Four bosons on Haldane's sphere at 2l = 11 with V₀ and V₂ repulsion

N = 4 bosons share the 12 orbitals of one Landau level on a sphere, a finite shell with l = 11/2. That is one flux quantum below the value 2l = 4 N − 4 of Laughlin's ν = 1/4 state. With n_m the number of pairs of angular momentum 2l − m (m even), and Haldane's pseudopotentials V_m as coefficients,
H = n₀ + 0.25 n₂.
Bound the ground-state energy E.

After allowing for any numerical error, bounds are rounded outwards (lower ones down, upper ones up). Gaps come from the printed numbers.

The 6 numbers n_m ≥ 0 sum to 6. Spread evenly over the pair states they give 2.135, the mean energy of all 1,365 states. The occupations 100002000001 of the L_z orbitals give E ≤ 0.900. An unrestricted condensate (70 ms) gives E ≤ 1.645. The best vector in 69 occupation states (10 ms) gives E ≤ 0.157. Gaps to the best upper bound are given as shares of the 1.978 gained below that mean.

Minimizing ⟨H⟩ over mean n_m, under conditions that every state obeys, bounds E from below. The rank-k density multipole has the square G_k = 4 + 2 Σ R_k(m) n_m ≥ 0, where the 6j symbol in R_k(m) = 12(−1)^m{11/2 11/2 11−m; 11/2 11/2 k} makes it a polynomial in x = (11 − m)(12 − m)/71.5 − 1: R₁ = x, R₂ = (429 x² + 6 x − 143)/280.
The G_k with k ≤ 1 leave the bound at the trivial 0. So does the full linear program, which leaves a gap of 7.9%.

In all, 0.000 ≤ E ≤ 0.157. The lower bound doesn't even rule out a zero-energy state.

The mean n_m at each optimum, and the structure factor from all the unrounded n_m (uncertified):
m | x | spread evenly | linear program | best trial
0 | 0.85 | 1.77 | 0 | 1×10⁻⁵
2 | 0.26 | 1.46 | 0 | 0.63
4 | −0.22 | 1.15 | 4.86 | 3.33
6 | −0.58 | 0.85 | 0 | 1.45
8 | −0.83 | 0.54 | 1.14 | 0.43
10 | −0.97 | 0.23 | 0 | 0.17
G_k/4 for k = 1, …, 11, linear program: 0, 0.22, 1.60, 1.57, 0.52, 0.14, 1.73, 1.99, 1.32, 1.39, 1.22.
Best trial: 0.04, 0.32, 1.54, 1.22, 0.69, 0.89, 1.29, 1.57, 1.59, 1.39, 1.21.

With the same H and other fluxes:
2l | E ≥ | E ≤
9 | 0.173 | 0.343
10 | 0.000 | 0.263
11 | 0.000 | 0.157
12 | 0.000 | 0.001
The cusp E(10) + E(12) − 2E(11) lies between −0.314 and 0.264, which leaves its sign open.